Nucleation of superconductivity at a surface in a reversing magnetic field

The linearized Ginzburg–Landau operator H = −∂²/∂x² + (−i∂/∂y − A(x))² acts in the continuum half-plane, with ∂ψ/∂x = ½ψ at x = 0. The field B = A′ is 1 for 0 < x < 1, −0.5 for 1 < x < 2 and 1 for x > 2, and A(0) = 0. Enclose E, the bottom of the spectrum.

Bounds are rounded outwards (lower ones down, upper ones up), and the least values of G and the parabolas' minima are rounded down. Gaps come from the printed numbers.

Here A = x, −½x + 1.5 and x − 1.5 in turn. For ψ = e^(iky)f(x), the potential for f is (A − k)², with lowest level E(k).

From above, take f = 8 + 2x − x² on 0 < x < 4, and 0 elsewhere.
x | ∫f² | ∫f′² | ∫Af² | ∫A²f²
0 to 1 | 376/5 | 4/3 | 1171/30 | 2773/105
1 to 2 | 376/5 | 4/3 | 3427/60 | 9433/210
2 to 4 | 272/5 | 104/3 | 872/15 | 7492/105
The best k is ⟨A⟩ ≈ 0.7533, with energy 0.1823 + 0.6967 − 0.5675 + 0.1563 (the last from the boundary), so E ≤ 0.468.

At k = 0.8, for any continuous F, expanding ∫(f′ + Ff)² ≥ 0 bounds E(k) by the least of G = F′ − F² + (A − 0.8)².
x | F | G | least
0 to 0.25 | −0.5 + 0.28x | 0.67 − 1.32x + 0.9216x² | 0.397
0.25 to 0.5 | −0.53 + 0.4x | 0.7591 − 1.176x + 0.84x² | 0.381
0.5 to 0.75 | −0.55 + 0.44x | 0.7775 − 1.116x + 0.8064x² | 0.391
0.75 to 1 | −0.52 + 0.4x | 0.7696 − 1.184x + 0.84x² | 0.354
1 to 1.25 | −0.48 + 0.36x | 0.6196 − 0.3544x + 0.1204x² | 0.364
1.25 to 1.5 | −0.48 + 0.36x | 0.6196 − 0.3544x + 0.1204x² | 0.358
1.5 to 1.75 | −0.48 + 0.36x | 0.6196 − 0.3544x + 0.1204x² | 0.358
1.75 to 2 | −0.48 + 0.36x | 0.6196 − 0.3544x + 0.1204x² | 0.368
2 to 2.25 | −0.72 + 0.48x | 5.2516 − 3.9088x + 0.7696x² | 0.352
2.25 to 2.5 | −0.9 + 0.56x | 5.04 − 3.592x + 0.6864x² | 0.350
2.5 to 2.75 | −1 + 0.6x | 4.89 − 3.4x + 0.64x² | 0.374
2.75 to 3 | −1 + 0.6x | 4.89 − 3.4x + 0.64x² | 0.380
above 3 | −1.9 + 0.9x | 2.58 − 1.18x + 0.19x² | 0.747
The boundary term has the right sign, as F(0) = −0.5 ≥ −0.5, so E(0.8) ≥ 0.350, against an uncertified estimate of 0.414.

Outside −2.5 ≤ k ≤ 3.5, |A − k| ≥ 2.5 for 0 ≤ x ≤ 2. Any zero of A − k then has 2.5 magnetic lengths of uniform field on each side. Cut out with Neumann ends, that oscillator starts above 0.98|B|, and the potential is higher everywhere else, so E(k) ≥ 0.98. In between, E(k) − k² is a minimum of functions linear in k, so it's concave and lies above its chords. Fine step potentials bound E(k) at each node:
k | E(k) ≥ | parabola below E back to the last node (rounded) | its minimum
−2.5 | 9.983 | – | –
0.3 | 0.597 | k² − 1.1521k + 0.8526 | 0.597 at 0.3
0.7 | 0.417 | k² − 1.4500k + 0.9420 | 0.417 at 0.7
0.8 | 0.414 | k² − 1.5300k + 0.9980 | 0.412 at 0.77
1 | 0.454 | k² − 1.6000k + 1.0540 | 0.414 at 0.8
1.3 | 0.606 | k² − 1.7933k + 1.2473 | 0.454 at 1
2.1 | 0.968 | k² − 2.9475k + 2.7478 | 0.575 at 1.47
3.5 | 0.999 | k² − 5.5779k + 8.2715 | 0.493 at 2.79
The weakest stretch, 0.7 to 0.8, gives E ≥ 0.412.

Finite elements at k = 0.769 give E ≤ 0.413586. Adding nodes where the bound is weakest, with each E(k) bounded to five places:
nodes | weakest k | lower | gap/max abs(B) | seconds
2 | 1.25 | −4.1 | 4.5 | 0.5
4 | 0.61 | 0.30 | 0.11 | 0.8
7 | 0.73 | 0.4098 | 0.0038 | 1
10 | 0.77 | 0.413543 | 4.3e-5 | 2
With 10 nodes, the parabolas stay above the unrounded upper bound outside [0.76, 0.8], so any minimizing k lies there.

At k = 0.769, ⟨x⟩ ≈ 1.47, ⟨(A − k)²⟩ ≈ 0.120 and E″ ≈ 1.6, and the regions hold 0.3241, 0.4081 and 0.2678 of the state (uncertified). The band dips at least 0.586 below the bulk Landau level 1.